Choosing moments to bound the energy of a C₁₂H₁₂ hydrocarbon with one hexagon in the Hubbard model

The molecule is C₁₂H₁₂, with the SMILES C=CC1=C(C=C)C(=C)C(=C)C=C1. Its 12 carbons, numbered in that order, have one π orbital each, and the 12 bonds are 1–2–3–4–5–6, 7–8, 9–10, 11–12, 3–12, 4–7, 7–9 and 9–11. The Hamiltonian is H = −t Σ hᵢⱼ + U Σ nᵢ↑nᵢ↓, where hᵢⱼ = Σσ (c†ᵢσ cⱼσ + h.c.) hops along a bond. Here t = 1 and U = 3, so energies are in units of t.

E₀ is the lowest energy of this finite lattice model with 12 π electrons. Which of 11 families of constraints raise a lower bound on it most cheaply?

Bounds are rounded outwards (lower ones down, upper ones up). Unless stated otherwise, gaps and percentages come from the printed numbers.

The Hückel levels are ±2.352, ±1.658, ±1.460, ±1, ±0.726 and ±0.242, so 12 free electrons close a shell below a gap of 0.484, at a total of −14.88. With the interaction, the best determinant found, which breaks spin symmetry with |n↑ − n↓| up to 0.81, gives E₀ ≤ −6.9733, and a Lanczos vector of spin 0 over 853,776 determinants gives E₀ ≤ −8.1780. Their difference, 1.2047, serves as the correlation energy.

A ground state makes the matrix ⟨A†B⟩ positive semidefinite for A, B in any list of operators, and has ⟨A†(Σnᵢ − 12)⟩ = 0, so the least ⟨H⟩ under these conditions is a lower bound. The first list has 1, cᵢσ, nᵢ, nᵢ↑nᵢ↓, cᵢ↑cᵢ↓, the spins Sᵢ and their adjoints. Averaging over spin rotations and particle–hole conjugation leaves 312 unknown moments, and the bound is −14.8767, which up to rounding is no better than dropping the interaction. No state has the optimal moments found. They make atom 2 empty, single and double with probabilities p₀ = 0.000, p₁ = 1.000 and p₂ = 0.000, for which Cauchy–Schwarz limits √(⟨h₁₂⟩² + ⟨h₂₃⟩²) to √(8p₁)(√p₀ + √p₂) = 0.00, yet they have √(1.780² + 0.873²) = 1.98.

At atom 3 the equations of motion are
  [c₃↑, H] = −c₂↑ − c₄↑ − c₁₂↑ + 3n₃↓c₃↑,
  [n₃↓c₃↑, H] = 3n₃↓c₃↑ − (n₃↓c₂↑ − S⁻₃c₂↓ + c†₂↓c₃↑c₃↓) − (n₃↓c₄↑ − S⁻₃c₄↓ + c†₄↓c₃↑c₃↓) − (n₃↓c₁₂↑ − S⁻₃c₁₂↓ + c†₁₂↓c₃↑c₃↓).
They suggest some of these 11 candidates, each taken together with adjoints, spin-rotated images and i ↔ j:
- Hubbard operators: nᵢ↓cᵢ↑ on the 12 atoms
- singlet pairs: cᵢ↑cⱼ↓ − cᵢ↓cⱼ↑ on the 12 bonds
- triplet pairs: cᵢ↑cⱼ↑ on the 12 bonds
- spin-dressed electrons: Sᶻᵢcⱼ↑ + S⁻ᵢcⱼ↓ on the 12 bonds
- charge-dressed electrons: nᵢcⱼ↑ on the 12 bonds
- pair-dressed holes: c†ⱼ↓cᵢ↑cᵢ↓ on the 12 bonds
- spin-dressed Hubbard operators: Sᶻᵢ(nⱼ↓ − ½)cⱼ↑ + S⁻ᵢ(nⱼ↑ − ½)cⱼ↓ on the 12 bonds
- distant spin dressings: Sᶻᵢcₖ↑ + S⁻ᵢcₖ↓ on the 16 pairs i, k two bonds apart
- distant pair dressings: c†ₖ↓cᵢ↑cᵢ↓ on the 16 pairs i, k two bonds apart
- three-site density matrices: ρ ⪰ 0 on the 16 connected triples
- stationarity conditions: ⟨[H, A†B]⟩ = 0, true of any eigenstate, for A and B of the form cᵢ↑ or nᵢ↓cᵢ↑

Each round tries every candidate left. The table gives the share of the remaining gap that it closes, and in brackets the moments that it adds. Of those that close at least 2% and a third of the round's largest share, the best per added moment is kept. A row ends when its family is kept, and too large means over 3500 moments. We stop after six rounds. Figures for sets whose bounds aren't printed use unrounded values.

candidate | round 1 | round 2 | round 3 | round 4 | round 5 | round 6
Hubbard operators | 87% (96)
singlet pairs | 50% (66) | 0% (66) | 0% (66) | 2% (50) | 0% (50) | 0% (50)
triplet pairs | 0% (66) | 0% (66) | 0% (66) | 0% (50) | 0% (50) | 0% (50)
spin-dressed electrons | 0% (248) | 55% (356)
charge-dressed electrons | 63% (248) | 18% (356) | 8% (556) | 12% (476) | 8% (676) | too large
pair-dressed holes | 53% (220) | 8% (340) | 5% (572) | 16% (476) | 12% (676) | too large
spin-dressed Hubbard operators | 0% (280) | 26% (356) | 27% (540) | 27% (476)
distant spin dressings | 0% (381) | 32% (541) | 44% (861) | 25% (829) | 34% (1065)
distant pair dressings | 0% (416) | 4% (576) | 3% (886) | 5% (822) | 8% (1058) | too large
three-site density matrices | 73% (588) | 21% (544) | 29% (464)
stationarity conditions | 0% (132) | 0% (94) | 1% (94) | 6% (78) | 7% (78) | 4% (78)

round | added | moments | largest block | seconds for the kept set | E₀ ≥ | gap/correlation energy
1 | Hubbard operators | 408 | 24 | 0.1 | −9.0243 | 70%
2 | spin-dressed electrons | 764 | 48 | 0.5 | −8.5588 | 32%
3 | three-site density matrices | 1228 | 48 | 2.6 | −8.4488 | 22%
4 | spin-dressed Hubbard operators | 1704 | 72 | 5.0 | −8.3746 | 16%
5 | distant spin dressings | 2769 | 104 | 11 | −8.3080 | 11%
6 | stationarity conditions | 2847 | 104 | 14 | −8.3031 | 10%

The spin-dressed electrons work together with the Hubbard operators: they raise the bound by under 0.001 in round 1, but by 0.4655 in round 2. Once the Hubbard operators are in, the gain from three-site density matrices falls from 4.871 to 0.176. Leaving one family out of the final set multiplies its gap by 3.3 (Hubbard operators), 1.91 (spin-dressed electrons), 1.13 (three-site density matrices), 1.56 (spin-dressed Hubbard operators), 1.46 (distant spin dressings) and 1.04 (stationarity conditions).

Here are some uncertified moments of the optima found, beside the trial state's. Spin correlations are left out where the energy needn't fix them yet.

moment | round 1 | round 2 | round 6 | trial state
⟨n₁↑n₁↓⟩ | 0.082 | 0.093 | 0.099 | 0.103
⟨n₂↑n₂↓⟩ | 0.119 | 0.126 | 0.127 | 0.129
⟨n₃↑n₃↓⟩ | 0.128 | 0.142 | 0.150 | 0.156
⟨n₄↑n₄↓⟩ | 0.121 | 0.137 | 0.148 | 0.153
⟨n₅↑n₅↓⟩ | 0.121 | 0.127 | 0.128 | 0.130
⟨n₆↑n₆↓⟩ | 0.080 | 0.092 | 0.097 | 0.102
⟨n₇↑n₇↓⟩ | 0.135 | 0.144 | 0.149 | 0.153
⟨h₁₂⟩ | 1.394 | 1.422 | 1.453 | 1.477
⟨h₂₃⟩ | 0.910 | 0.842 | 0.775 | 0.749
⟨h₃₄⟩ | 0.936 | 1.016 | 1.087 | 1.129
⟨h₃,₁₂⟩ | 1.004 | 0.975 | 0.939 | 0.910
⟨h₄₅⟩ | 0.942 | 0.874 | 0.809 | 0.775
⟨h₄₇⟩ | 0.886 | 0.867 | 0.845 | 0.817
⟨h₅₆⟩ | 1.379 | 1.402 | 1.430 | 1.463
⟨S₁·S₂⟩ | – | −0.492 | −0.495 | −0.502
⟨S₂·S₃⟩ | – | −0.210 | −0.145 | −0.122
⟨S₃·S₄⟩ | – | −0.287 | −0.277 | −0.269
⟨S₃·S₁₂⟩ | – | −0.259 | −0.208 | −0.178
⟨S₄·S₅⟩ | – | −0.224 | −0.161 | −0.133
⟨S₄·S₇⟩ | – | −0.221 | −0.159 | −0.139

With the multipliers checked in interval arithmetic, the families kept give −8.3031 ≤ E₀ ≤ −8.1780. For other values of U, here is the bracket with the first list and Hubbard operators, and the share of it that one more family closes.

U | 1 | 2 | 4 | 8 | 16
E₀ ≤ | −12.143 | −9.926 | −6.829 | −3.905 | −2.033
E₀ ≥ | −12.341 | −10.470 | −7.882 | −5.081 | −2.849
singlet pairs | 0% | 0% | 0% | 0% | 0%
triplet pairs | 0% | 0% | 0% | 0% | 0%
spin-dressed electrons | 54% | 56% | 55% | 56% | 58%
charge-dressed electrons | 22% | 19% | 18% | 20% | 17%
pair-dressed holes | 14% | 10% | 7% | 5% | 2%
spin-dressed Hubbard operators | 23% | 24% | 30% | 48% | 61%
distant spin dressings | 42% | 36% | 28% | 20% | 11%
distant pair dressings | 12% | 7% | 2% | 1% | 0.1%
three-site density matrices | 10% | 17% | 24% | 31% | 36%
stationarity conditions | 0% | 0% | 0% | 0% | 0%